Ground-state bootstrap of a Kerr oscillator and one linear mode

Bosonic modes a and b have, with no cut-off on the number of quanta,
  H = a†²a² − 3a†a + b†b − 0.25(a†b† + ab).
Bound its lowest eigenvalue E₀ on both sides.

Bounds, including derived ones, are rounded outwards (lower ones down, upper ones up). Widths, growth factors and percentages come from the printed numbers, and keep two significant digits.

H conserves a†a − b†b. Means are taken in a ground state, averaged over all phase rotations that fix H and complex conjugation, so they are real. The equations of motion are
  [a, H] = 2a†a² − 3a − 0.25b†
  [b, H] = −0.25a† + b
Stationarity, ⟨[O, H]⟩ = 0, gives
  O = ab: 2⟨a†a²b⟩ − 0.25⟨a†a⟩ − 2⟨ab⟩ − 0.25⟨b†b⟩ − 0.25 = 0
No operator lowers the ground energy, so ⟨O†[H, O]⟩ ≥ 0:
  O = a: −2⟨a†²a²⟩ + 3⟨a†a⟩ + 0.25⟨ab⟩ ≥ 0
  O = a†: 2⟨a†²a²⟩ + ⟨a†a⟩ − 0.25⟨ab⟩ − 3 ≥ 0
  O = b: 0.25⟨ab⟩ − ⟨b†b⟩ ≥ 0
  O = b†: −0.25⟨ab⟩ + ⟨b†b⟩ + 1 ≥ 0
  O = a†a: 0.25⟨ab⟩ ≥ 0
  O = a†b: 2⟨a†²b†a²b⟩ + 0.25⟨a†a²b⟩ − 0.25⟨b†ab²⟩ + 0.5⟨ab⟩ − 4⟨b†b⟩ ≥ 0

For a short certificate, H equals −4.23 + Σ v†Gv, where the positive pivots of G's Gaussian elimination show that it is a sum of squares:
  v = (a†a, 1), G = [1, −2.032; −2.032, 4.166], pivots ≈ 1.0, 0.037
    v†Gv = a†²a² − 3.064a†a + 4.166
  v = (b, a†), G = [1, −0.25; −0.25, 0.064], pivots ≈ 1.0, 0.0015
    v†Gv = 0.064a†a − 0.25(a†b† + ab) + b†b + 0.064
So E₀ ≥ −4.23. With squares only, the optimum has ⟨(a†a − 2)(a†a − 3)⟩ = −0.030, which no whole number of quanta allows. Imposing (a†a − 1)(a†a − 2) ≥ 0, (a†a − 2)(a†a − 3) ≥ 0 and (a†a − 3)(a†a − 4) ≥ 0, chosen near the mean number of quanta that diagonalization gives, closes 1.0% of its distance from the best upper bound found below.

By themselves, squares O†O with O above weight 2 add nothing, since their leading terms can't cancel. They count in the rows that impose both ⟨O†O⟩ ≥ 0 and ⟨O†[H, O]⟩ ≥ 0, which do not use the products. The weights are 1 for a and 2 for b. The table has the least and greatest ⟨H⟩ that the constraints allow, for all O up to a weight, from exactly checked semidefinite duals. The width between them is relative to 1.75, the best upper bound's gain over the best coherent state, whose energy is about −2.345.

constraints | free moments | lower | upper | width | seconds
squares only | 4 | −4.18848 | none | — | 0.03
squares and such products | 4 | −4.18751 | none | — | 0.04
both, weight 2 | 5 | −4.18848 | −1.23 | 1.7 | 0.08
both, weight 3 | 9 | −4.157 | −3.71 | 0.26 | 0.6
both, weight 4 | 14 | −4.09351 | −3.85 | 0.14 | 0.2
both, weight 5 | 19 | −4.09327644 | −4.093215 | 3.5×10⁻⁵ | 0.5
both, weight 6 | 26 | −4.09327641 | −4.09327634 | 4.0×10⁻⁸ | 1

A trial state with 30 oscillator states a mode gives E₀ ≤ −4.09327640. With constraints left out at weight 5, each bound's distance from the opposite end of the best interval, [−4.09327641, −4.09327640], grows by the factor in brackets:

restriction | lower | upper
O above weight 2 only annihilates | −4.189 (×2.4×10⁶) | −1.23 (×47000)
O above weight 2 has at most one creation operator | −4.0948 (×38000) | −3.76 (×5400)
no O above weight 2 mixes modes | −4.0950 (×43000) | −3.89 (×3300)
⟨O†[H, O]⟩ ≥ 0 only to weight 4, stationarity kept | −4.0932845 (×200) | −3.85 (×4000)
⟨O†O⟩ only to weight 4 | −4.09327688 (×12) | −4.093182 (×1.5)

With ⟨H⟩ at most the trial state's energy, the constraints bound other means, beside uncertified values.

mean of | certified at weight 5 | an optimum with squares only
a†a | [2.04554, 2.04556] | 2.03
b†b | [0.04555, 0.04556] | 0.19
a†²a² | [2.18345, 2.18347] | 2.09
a†b† + ab | [0.74253, 0.74254] | 1.52
a†b†ab | [0.13791, 0.13792] | not fixed

The best coherent state, rounded to a = 1.2 and b = 0.3, gives E₀ ≤ −2.336. On the Fock states |2, 0⟩, |3, 1⟩, |4, 2⟩,
  H = [−4, −0.25√3, 0; −0.25√3, −2, −0.5√2; 0, −0.5√2, 2],
and the vector (1, 0.22, 0.02) gives E₀ ≤ −4.09300. The ratio ⟨a†²a²⟩/⟨a†a⟩² is in [0.5218, 0.5219], so the number distribution is narrower than Poisson's. The covariance of a†a and b†b is positive, in [0.04471, 0.04475].